A one-dimensional cluster ABC with contact forces

The real line holds one particle A of mass 1, one particle B of mass 3 and one particle C of mass 4. H = Σpᵢ²/2mᵢ + Σgᵢⱼδ(xᵢ − xⱼ) over three pairs (ħ = 1), where g(AB) = −1, g(AC) = −2 and g(BC) = 0. Is ABC stable, and where is the bottom E of its spectrum?

Decimal bounds, including those on the margin of stability, are rounded outwards (lower ones down, upper ones up). Percentages come from the printed bounds.

A pair of reduced mass μ has the cusp exp(−κ|x|), with κ = −μg: κ(AB) = 1 × 3/4 = 3/4, κ(AC) = 2 × 4/5 = 8/5 and κ(BC) = 0 × 12/7 = 0. So AB is bound at −½ × 3/4 × 1 = −3/8 and AC is bound at −½ × 8/5 × 2 = −8/5.

Hall–Post: the internal kinetic energy is the sum of the pairs' relative ones with weights (mᵢ + mⱼ)/8, and each weight divides that pair's energy. That gives E ≥ −(3/8)/(1/2) − (8/5)/(5/8) = −331/100 = −3.3100.

Barta: E is at least the least Hψ/ψ of any positive ψ. The product ψ of the three cusps cancels every δ, and decays in each gap at the rate a = Σκ of the pairs spanning it. With vᵢ = −∂ᵢ ln ψ/mᵢ, the three orderings up to reflection have
ordering | a | v | Hψ/ψ = −Σ½mv² | probability
ABC | 47/20, 8/5 | −47/20, 1/4, 2/5 | −2209/800 − 3/32 − 8/25 = −127/40 | 15/94
ACB | 47/20, 3/4 | −47/20, 2/5, 1/4 | −2209/800 − 8/25 − 3/32 = −127/40 | 16/47
BAC | 3/4, 8/5 | −1/4, −17/20, 2/5 | −3/32 − 289/800 − 8/25 = −31/40 | 1/2
The least value, in ABC and ACB, proves E ≥ −127/40 = −3.1750. The probabilities go as 1/Πa, and averaging gives E ≤ −79/40 = −1.9750.

The v need not be a gradient. Squaring ∂ᵢ + mᵢvᵢ proves E ≥ −max Σ½mv² whenever the separation speeds of two neighbours, before and after their exchange, add up to at least −2g: 2 for AB, 4 for AC and 0 for BC. The optimum rounds to this, with v reversed and negated in mirror images.
ordering | v | Σ½mv²
ABC | −2, 0.27, 0.3 | 2.28935
ACB | −2, 0.3, 0.27 | 2.28935
BAC | −0.68, −0.95, 0.75 | 2.26985
In ACB, for instance, AC has 2.3 + 1.7 = 4 with CAB and CB has −0.03 + 0.03 = 0 with ABC. Hence E ≥ −2.28935.

For an upper bound, let the rate in a gap depend freely on the two groups that it separates: a = 2.1 for A–BC, 1.2 for B–AC and 2.1 for C–AB.
ordering | probability | v | Σ½mv² | contacts Σga
ABC | 0.2222 | −2.1, 0, 0.525 | 2.756 | −2.1
ACB | 0.3889 | −2.1, 0.225, 0.4 | 2.546 | −4.2
BAC | 0.3889 | −0.4, −0.9, 0.525 | 1.196 | −1.2 − 4.2 = −5.4
The unrounded entries give E ≤ −2.1320, and sums of 3, 8 and 24 such functions give −2.1567, −2.1692 and −2.1722 (0.64 s).

Against E ≤ −2.1722, relative gaps are 52% for Hall–Post, 46% for Barta and 5.1% for the unrounded v, whose bound is −2.2839 (9 ms). Uncertified, the optimum's multipliers (and the trial state) give probability 0.426 (0.402) to ACB, 0.283 (0.359) to BAC and 0.291 (0.239) to ABC, while ⟨δ⟩ is 1.16 (1.00) for AB, 1.70 (1.67) for AC and 0.69 (0.89) for BC.

Thresholds are −8/5 for B + AC, −3/8 for C + AB and 0 for A + BC. So ABC is stable, by at least 0.5722 and at most 0.6839, against B + AC.